Pairing of 36 active neutrons in the orbits below ²⁰⁸Pb: quasi-spin bounds

Above a frozen core, the model keeps six levels (h9/2, f7/2, i13/2, p3/2, f5/2, p1/2) at ε = 0, 1.1, 1.8, 2.5, 2.8, 3.4 MeV, with room for Ω = 5, 4, 7, 2, 3, 1 time-reversed pairs. All 36 neutrons are paired (seniority 0). With p_j pairs in level j, and S₊ = Σ S_j₊ creating a pair in any state,
H = 2.2 p₂ + 3.6 p₃ + 5 p₄ + 5.6 p₅ + 6.8 p₆ − G S₊S₋, G = 0.15 MeV.
Bound the lowest energy E in this sector.

Bounds are rounded outwards (lower ones down, upper ones up), and the terms that go into them to the safe side. Gaps come from the printed numbers, unless stated otherwise.

The levels are quasi-spins 5/2, 2, 7/2, 1, 3/2, 1/2, with S_j₊S_j₋ = p_j(Ω_j − p_j + 1). The Fermi sea p = (5, 4, 7, 2, 0, 0) gives E ≤ 44 − 0.15·(5·1 + 4·1 + 7·1 + 2·1) = 41.3. The total quasi-spin is ≤ 11, so its Casimir gives S₊S₋ ≤ 18·5 = 90 and E ≥ 44 − 0.15·90 = 30.5. The state φ that attains 90 fills each level to 9/11, and has energy (9/11)·67.6 − 13.5 ≤ 41.81.

Schur complement. The state φ draws 18 of 22 places without replacement, so its energy variance is (18·4/21)·[300.4/22 − (67.6/22)²] ≤ 14.445. Orthogonal to φ the quasi-spin is ≤ 10, so S₊S₋ ≤ 17·4 and H ≥ 44 − 0.15·68 = 33.8. With φ's energy rounded down, the lower root of (41.809 − E)(33.8 − E) = 14.445 gives E ≥ 32.28.

Hole pairs as bosons. The full levels have Σ 2ε_jΩ_j = 67.6, and S₊S₋ = S₋S₊ + 14. Since Ω_j − p_j ≥ S_j₋S_j₊/Ω_j, Cauchy–Schwarz shows that each of the 4 missing pairs takes away at most z, for any z > 6.8 with G Σ Ω_j/(z − 2ε_j) ≤ 1. At z = 7.601 that sum is 0.15·(5/7.601 + 4/5.401 + 7/4.001 + 2/2.601 + 3/2.001 + 1/0.801) < 1, so E ≥ 67.6 − 2.1 − 4·7.601 ≥ 35.09.

Two-level pieces. Write H as a sum of five pieces, each with one step of the spectrum and a share of G, so that E is at least the sum of their minima. With q pairs above level k, a piece is tridiagonal in q, for two quasi-spins that Perron–Frobenius makes maximal.
k | piece | quasi-spins | q | lowest ≥
1 | 2.2 q − 0.0105 S₊S₋ | 5/2, 17/2 | 13 to 17 | 27.851
2 | 1.4 q − 0.039 S₊S₋ | 9/2, 13/2 | 9 to 13 | 10.112
3 | 1.4 q − 0.0675 S₊S₋ | 8, 3 | 2 to 6 | −0.314
4 | 0.6 q − 0.03 S₊S₋ | 9, 2 | 0 to 4 | −1.132
5 | 1.2 q − 0.003 S₊S₋ | 21/2, 1/2 | 0 to 1 | −0.217
Piece 1 has diagonal (27.865, 30.128, 32.433, 34.78, 37.169) and off-diagonal −0.0105·(√280, √360, √288, √136). Shifted by −27.851, its pivots are 0.0140, 0.0720, 4.03, 6.92, 9.3 > 0.
Piece 2 has diagonal (10.494, 11.816, 13.294, 14.928, 16.718) and off-diagonal −0.039·(√360, √528, √504, √312). Shifted by −10.112, its pivots are 0.382, 0.271, 0.214, 1.24, 6.2 > 0.
Piece 5 has diagonal (−0.216, 0.942) and off-diagonal −0.003·(√72). Shifted by 0.217, its pivots are 0.00100, 0.51 > 0.
Summing all five, E ≥ 36.30.

Barta. No off-diagonal element of H is positive, so E is at least the least local energy Hψ/ψ of any ψ > 0. With the amplitude Π x_j^p_j on each placement of the 18 pairs, Hψ/ψ = Σ 2ε_j p_j − G[18 + (Σ p_j/x_j)(Σ (Ω_j − p_j) x_j)]. For x = 1, 0.705, 0.518, 0.316, 0.227, 0.166, the five lowest of the 98 fillings p and the highest are
(5, 4, 7, 2, 0, 0): 44 − 0.15·(18 + 30.5164·0.847) ≥ 37.422
(5, 4, 7, 0, 2, 0): 45.2 − 0.15·(18 + 32.9979·1.025) ≥ 37.426
(5, 4, 3, 2, 3, 1): 53.2 − 0.15·(18 + 42.0344·2.072) ≥ 37.435
(5, 4, 7, 1, 1, 0): 44.6 − 0.15·(18 + 31.7572·0.936) ≥ 37.441
(1, 4, 7, 2, 3, 1): 67.6 − 0.15·(18 + 45.7564·4) ≥ 37.446
(3, 4, 7, 2, 1, 1): 56.4 − 0.15·(18 + 38.9458·2.454) ≥ 39.364
So E ≥ 37.422.

The projected BCS state (S₁₊ + 0.67 S₂₊ + 0.46 S₃₊ + 0.27 S₄₊ + 0.21 S₅₊ + 0.12 S₆₊)¹⁸|0⟩/18! has a squared norm of about 1.66×10⁻⁷, the t¹⁸ coefficient of (1 + t)⁵ (1 + 0.4489 t)⁴ (1 + 0.2116 t)⁷ (1 + 0.0729 t)² (1 + 0.0441 t)³ (1 + 0.0144 t). It has ⟨p⟩ ≈ 4.85, 3.75, 6.10, 1.37, 1.66, 0.268 and, from unrounded values, Σ 2ε_j⟨p_j⟩ ≤ 48.18333 and ⟨S₊S₋⟩ ≥ 68.34901, so E ≤ 48.18333 − 0.15·68.34901 ≤ 37.9310. Barta's least and greatest local energies Hψ/ψ for a converged ψ > 0 (98 components, 20 ms) give 37.9228 ≤ E ≤ 37.9229, with ⟨p⟩ ≈ 4.85, 3.74, 6.11, 1.38, 1.63, 0.277. That upper bound is a gain of 3.3771 MeV on the sea, of which this projected state misses 0.24%.

The column G = 0.15 gives the gap from each lower bound above to 37.9229, as a share of that gain. The other two use their own gains, and retuned, unrounded bounds.
method | G = 0.0375 | G = 0.15 | G = 0.6 | time
Casimir | 3735% | 220% | 31% | <1 ms
Schur | 4314% | 167% | 5.8% | <1 ms
bosons | 32% | 84% | 21% | 0.2 s
two-level pieces | 360% | 48% | 2.5% | 0.1 s
Barta | 173% | 15% | 0.50% | 0.1 s